A sum of squares for an interacting p-wave superconductor on a star with four arms

The c are fermion operators, and n = c†c. The number of particles is free. Enclose the lowest eigenvalue E₀ of
  (a) H = −n₁ − n₂ − n₃ − n₄ − n₅ + 2n₁n₂ + 2n₁n₃ + 2n₁n₄ + 2n₁n₅ + (c₂c₁ + c₃c₁ + c₄c₁ + c₅c₁ − c†₁c₂ − c†₁c₃ − c†₁c₄ − c†₁c₅ + h.c.)
  (b) H = 3n₁ + 3n₂ + 3n₃ + 3n₄ + 3n₅ − 2n₁n₂ − 2n₁n₃ − 2n₁n₄ − 2n₁n₅ + (c₂c₁ + c₃c₁ + c₄c₁ + c₅c₁ − c†₁c₂ − c†₁c₃ − c†₁c₄ − c†₁c₅ + h.c.)

Bounds are rounded outwards (lower ones down, upper ones up). Unless stated otherwise, percentages come from the rounded numbers as printed.

(a) The aim is to write the energy as a constant plus squares A†A, whose means cannot be negative. H is unchanged by complex conjugation and the site permutations (2 3 4 5) and (2 3). Average the ground state over the group that these generate, and write ≃ between operators that then have equal means. Then H ≃ −n₁ − 4n₂ + 8c₂c₁ − 8c†₁c₂ + 8n₁n₂. Take
  A₁ = c₂ + c₅ − 4c†₁ − c†₂ − c†₄ − c†₅ + n₁c₄ − 4n₄c₁ + 4n₅c†₁
    A₁†A₁ = 19 − 16n₁ − n₄ − 16n₅ + 17n₁n₄ + 16n₁n₅ + (4c₂c₁ + 8c₄c₁ + 4c₅c₁ − c₄c₂ + c₅c₄ − 4c†₁c₂ − 4c†₁c₄ − c†₂c₄ − c†₄c₅ + n₁c₄c₂ − n₁c₅c₄ + n₁c†₂c₄ + n₁c†₄c₅ + 4n₄c₂c₁ + 4n₄c₅c₁ − 4n₄c†₁c₂ − 4n₄c†₁c₅ − 4n₅c₂c₁ − 4n₅c₄c₁ + 4n₅c†₁c₂ + 4n₅c†₁c₄ + h.c.) ≃ 19 − 16n₁ − 17n₂ + 32c₂c₁ − 16c†₁c₂ − 4c†₂c₃ + 33n₁n₂ + 4n₁c†₂c₃
  A₂ = 6n₁ − c†₁c₂ − c†₁c₃ − c†₁c₄ − c†₁c₅ (a G condition, as squares of one-body operators are called)
    A₂†A₂ = 36n₁ + n₂ + n₃ + n₄ + n₅ − n₁n₂ − n₁n₃ − n₁n₄ − n₁n₅ − (6c†₁c₂ + 6c†₁c₃ + 6c†₁c₄ + 6c†₁c₅ − c†₂c₃ − c†₂c₄ − c†₂c₅ − c†₃c₄ − c†₃c₅ − c†₄c₅ + n₁c†₂c₃ + n₁c†₂c₄ + n₁c†₂c₅ + n₁c†₃c₄ + n₁c†₃c₅ + n₁c†₄c₅ + h.c.) ≃ 36n₁ + 4n₂ − 48c†₁c₂ + 12c†₂c₃ − 4n₁n₂ − 12n₁c†₂c₃
Let W = 3A₁†A₁ + A₂†A₂, and compare it with the energy term by term:
operator | coefficient in W | in 12H
c†₁c₂ | 3·(−16) − 48 = −96 | −96
c₂c₁ | 3·32 = 96 | 96
n₁n₂ | 3·33 − 4 = 95 | 96
n₁ | 3·(−16) + 36 = −12 | −12
n₂ | 3·(−17) + 4 = −47 | −48
n₁c†₂c₃ | 3·4 − 12 = 0 | 0
c†₂c₃ | 3·(−4) + 12 = 0 | 0
1 | 3·19 = 57 | 0
So 12H ≃ W − 57 − n₂ + n₁n₂. As ⟨W⟩ ≥ 0 and products of n's have means in [0, 1] and the other terms in [−½, ½], E₀ ≥ (−57 − 1)/12 = −29/6 ≥ −4.8334.

For an upper bound, take the state (unnormalized; a ket lists its sites' occupations, and its own creation operators stand in the order of those sites):
  |11110⟩ − |11101⟩ + |11011⟩ − |10111⟩ − 6|01111⟩ on sites 1, 2, 3, 4 and 5, with ⟨c†₁c₂⟩ = ⟨c†₁c₃⟩ = ⟨c†₁c₄⟩ = ⟨c†₁c₅⟩ = 3/20, ⟨c₂c₁⟩ = ⟨c₃c₁⟩ = ⟨c₄c₁⟩ = ⟨c₅c₁⟩ = 0, ⟨n₁n₂⟩ = ⟨n₁n₃⟩ = ⟨n₁n₄⟩ = ⟨n₁n₅⟩ = 3/40, ⟨n₁⟩ = 1/10, ⟨n₂⟩ = ⟨n₃⟩ = ⟨n₄⟩ = ⟨n₅⟩ = 39/40
This gives −8·(3/20) = −6/5 from the hopping, 0 from the pairing, 8·(3/40) = 3/5 from the interaction and −1/10 − 4·(39/40) = −4 from the site terms. So ⟨H⟩ = −23/5 = −4.6.

Hence −4.8334 ≤ E₀ ≤ −4.6, a gap of 19% of the energy that the trial state gains by hopping and pairing (1.2). Numerically (uncertified) E₀ ≈ −4.6056, so the lower bound has 98% of the slack. Of the unrounded lower bound's slack in the ground state, in shares rounded to add up, the squares in turn hold 96%, 1%, and the leftover terms 3%.

(b) Average as before. Then H ≃ 3n₁ + 12n₂ + 8c₂c₁ − 8c†₁c₂ − 8n₁n₂. Take
  A₁ = n₃c†₁
    A₁†A₁ = n₃ − n₁n₃ ≃ n₂ − n₁n₂
  A₂ = 8c₁ − 6c₂ − 3c₃ + 2c†₂ + c†₃ + 2c†₄ + 2c†₅ + 6n₁c₂ + 3n₁c₃ − 2n₁c†₂ − n₁c†₃ − 2n₁c†₄ − 2n₁c†₅
    A₂†A₂ = 13 + 51n₁ + 32n₂ + 8n₃ − 4n₄ − 4n₅ − 32n₁n₂ − 8n₁n₃ + 4n₁n₄ + 4n₁n₅ + (16c₂c₁ + 8c₃c₁ + 16c₄c₁ + 16c₅c₁ − 12c₄c₂ − 12c₅c₂ − 6c₄c₃ − 6c₅c₃ − 48c†₁c₂ − 24c†₁c₃ + 16c†₂c₃ − 4c†₂c₄ − 4c†₂c₅ − 2c†₃c₄ − 2c†₃c₅ − 4c†₄c₅ + 12n₁c₄c₂ + 12n₁c₅c₂ + 6n₁c₄c₃ + 6n₁c₅c₃ − 16n₁c†₂c₃ + 4n₁c†₂c₄ + 4n₁c†₂c₅ + 2n₁c†₃c₄ + 2n₁c†₃c₅ + 4n₁c†₄c₅ + h.c.) ≃ 13 + 51n₁ + 32n₂ + 112c₂c₁ − 144c†₁c₂ − 32n₁n₂
  A₃ = 4n₂ + c†₁c†₂
    A₃†A₃ = 1 − n₁ + 15n₂ + n₁n₂ + (4c₂c₁ + h.c.) ≃ 1 − n₁ + 15n₂ + 8c₂c₁ + n₁n₂
Let W = 124A₁†A₁ + A₂†A₂ + 4A₃†A₃:
operator | in W | in 18H
c†₁c₂ | −144 | −144
c₂c₁ | 112 + 4·8 = 144 | 144
n₁n₂ | 124·(−1) − 32 + 4 = −152 | −144
n₁ | 51 + 4·(−1) = 47 | 54
n₂ | 124 + 32 + 4·15 = 216 | 216
1 | 13 + 4 = 17 | 0
So 18H ≃ W − 17 + 7n₁ + 8n₁n₂. Thus E₀ ≥ −17/18 ≥ −0.9445.

For an upper bound, take the state:
  5|00000⟩ − |11000⟩ − |10100⟩ − |10010⟩ − |10001⟩ on sites 1, 2, 3, 4 and 5, with ⟨c†₁c₂⟩ = ⟨c†₁c₃⟩ = ⟨c†₁c₄⟩ = ⟨c†₁c₅⟩ = 0, ⟨c₂c₁⟩ = ⟨c₃c₁⟩ = ⟨c₄c₁⟩ = ⟨c₅c₁⟩ = −5/29, ⟨n₁n₂⟩ = ⟨n₁n₃⟩ = ⟨n₁n₄⟩ = ⟨n₁n₅⟩ = ⟨n₂⟩ = ⟨n₃⟩ = ⟨n₄⟩ = ⟨n₅⟩ = 1/29, ⟨n₁⟩ = 4/29
This gives 0 from the hopping, 8·(−5/29) = −40/29 from the pairing, −8·(1/29) = −8/29 from the interaction and 3·(4/29) + 12·(1/29) = 24/29 from the site terms. So ⟨H⟩ = −24/29 ≤ −0.8275.

Hence −0.9445 ≤ E₀ ≤ −0.8275, a gap of 8.5% of the energy that the trial state gains by hopping and pairing (1.379). Numerically E₀ ≈ −0.8284, so the lower bound has over 99% of the slack. The squares hold 0%, 32%, 5%, and the leftover terms 63%.